The ground-state spin of spins 1 on an elongated square pyramid

All 9 sites have spin s = 1. H = Σ J Sᵢ·Sⱼ over 16 bonds:
J = 2 on 1–4, 2–3, 2–9, 3–9, 5–6, 7–8
J = 1 on 1–2, 1–5, 1–9, 2–6, 3–4, 3–7, 4–8, 4–9, 5–8, 6–7
Without diagonalizing, which total spin from 0 to 9 has the least energy E(S)? M is the total Sᶻ.

Bounds are rounded outwards (lower ones down, upper ones up). Differences and the percentage come from the printed bounds.

Lieb–Mattis fails on the loop 1–2–9–1, with its 3 antiferromagnetic bonds. A best collinear state turns 2, 4, 5, 7 down and frustrates 1–9, 3–9, for an energy −22 + 2×3 = −16 and |M| = 1.

S(A) sums the spins on the sites A, and a ⊗ b → c gives the sizes of two spins and of their sum. In a coupled state Sᵢ acts as gᵢS(A) (projection theorem), with g = 1 at first. Joining A to B adds the energy K times the product S(A)·S(B), where K = Σ J gᵢgⱼ over the bonds between them:
  Align S(1,6,8) to 3: g = 1/3.
  Align S(2,4) to 2: g = 1/2.
  S(1,6,8) with S₅, 3 ⊗ 1 → 2: product (6 − 12 − 2)/2 = −4, K = 2×1×(1/3) + 2×(1/3) = 4/3, energy −16/3; g scales by (12 − 4)/6 = 4/3 and −1/3.
  S(2,4) with S₉, 2 ⊗ 1 → 2: product (6 − 6 − 2)/2 = −1, K = 2×(1/2) + 1×(1/2) = 1.5, energy −1.5; g scales by (6 − 1)/6 = 5/6 and 1/6.
  S(1,5,6,8) with S₃, 2 ⊗ 1 → 3: product (12 − 6 − 2)/2 = 2, K = 0, energy 0; g scales by (6 + 2)/12 = 2/3 and 1/3.
  S(2,4,9) with S₇, 2 ⊗ 1 → 3: product (12 − 6 − 2)/2 = 2, K = 0, energy 0; g scales by (6 + 2)/12 = 2/3 and 1/3.
  S(1,3,5,6,8) with S(2,4,7,9), 3 ⊗ 3 → 0: product (0 − 12 − 12)/2 = −12, K = 65/54, energy −130/9.
So min E ≤ −16/3 − 1.5 − 130/9 = −383/18, with S = 0. A matrix-product state certifies E(0) ≤ −22.927. Any sector with a lower bound above that is out.

Split H − 3M into solvable pieces, whose minima add up to a lower bound. M′ is a piece's own M:
  S₁·S₄ − M′ is least at 1 ⊗ 1 → 0: −2 − 1×0 = −2
  0.5 S(1,4,9)² − M′ is least at spin 0: 0.5×0 − 1×0 = 0
  S(2,3,9)² − 2M′ is least at spin 0: 0 − 2×0 = 0
  S(1,6)·S(2,5) − M′ is least at 2 ⊗ 2 → 0: −6 − 1×0 = −6; likewise S(3,8)·S(4,7)
  S(5,7)·S(6,8) − 2M′ is least at 2 ⊗ 2 → 1: −5 − 2×1 = −7
Bonds in several pieces get their full J: 2×1 = 2 on 1–4, 5–6 (and bonds equivalent by symmetry). The pieces' fields total 3×1 = 3 on 1, 4; 2 + 1 = 3 on 2, 3, 5…9. Subtract the squares' s(s+1) terms, 9. The sum is −2 − 2×6 − 7 − 9 = −30, so at M = S, E(S) ≥ −30 + 3S. That reaches −22.927 at S ≈ 2.36, and excludes S ≥ 3.

A moment bound minimizes ⟨H⟩ requiring only ⟨O†O⟩ ≥ 0 for spin polynomials O of a given degree (at degree 3, scalars and vectors on connected sites), and that S² acts as S(S+1) in the moments used. Optimality adds two facts about a sector's lowest state: ⟨[H, Sᵢ·Sⱼ×Sₖ]⟩ = 0, and ⟨[O, [H, O]]⟩ ≥ 0 for O = Σ c Sᵢ·Sⱼ. Certified bounds on E(S) (costs are for S = 0), with a dash where one wasn't run:
S | multiplets | degree 1 (20 moments, <0.1 s) ≥ | degree 2 (366, 0.2 s) ≥ | + optimality (366, 0.2 s) ≥ | + degree 3 (2482, 8 s) ≥ | trial ≤
0 | 232 | −33.451 | −23.119 | −23.077 | −22.942 | −22.927
1 | 603 | −32.963 | −22.371 | −22.291 | −22.045 | −21.979
2 | 750 | −31.328 | −20.494 | – | – | –
The spins not listed are already excluded.

Degree 1 removes none; degree 2 removes S = 1 and 2. E(0) is enclosed to 0.015 (0.065% of 22.927). So the ground state has S = 0, and not the collinear 1. The lowest level of another spin lies between −22.045 + 22.927 = 0.882 and −21.979 + 22.942 = 0.963 higher.

Uncertified, symmetrized ⟨Sᵢ·Sⱼ⟩ at S = 0 in the last relaxation (trial state in brackets), for one bond of each symmetry class: −0.93 (−0.94) on 1–2, −1.51 (−1.51) on 1–4, −1.07 (−1.07) on 1–5, −0.18 (−0.18) on 1–9, −0.88 (−0.89) on 2–3, −0.98 (−0.98) on 2–6, −0.83 (−0.82) on 2–9, −1.56 (−1.56) on 5–6, −1.13 (−1.13) on 5–8, −1.14 (−1.14) on 6–7.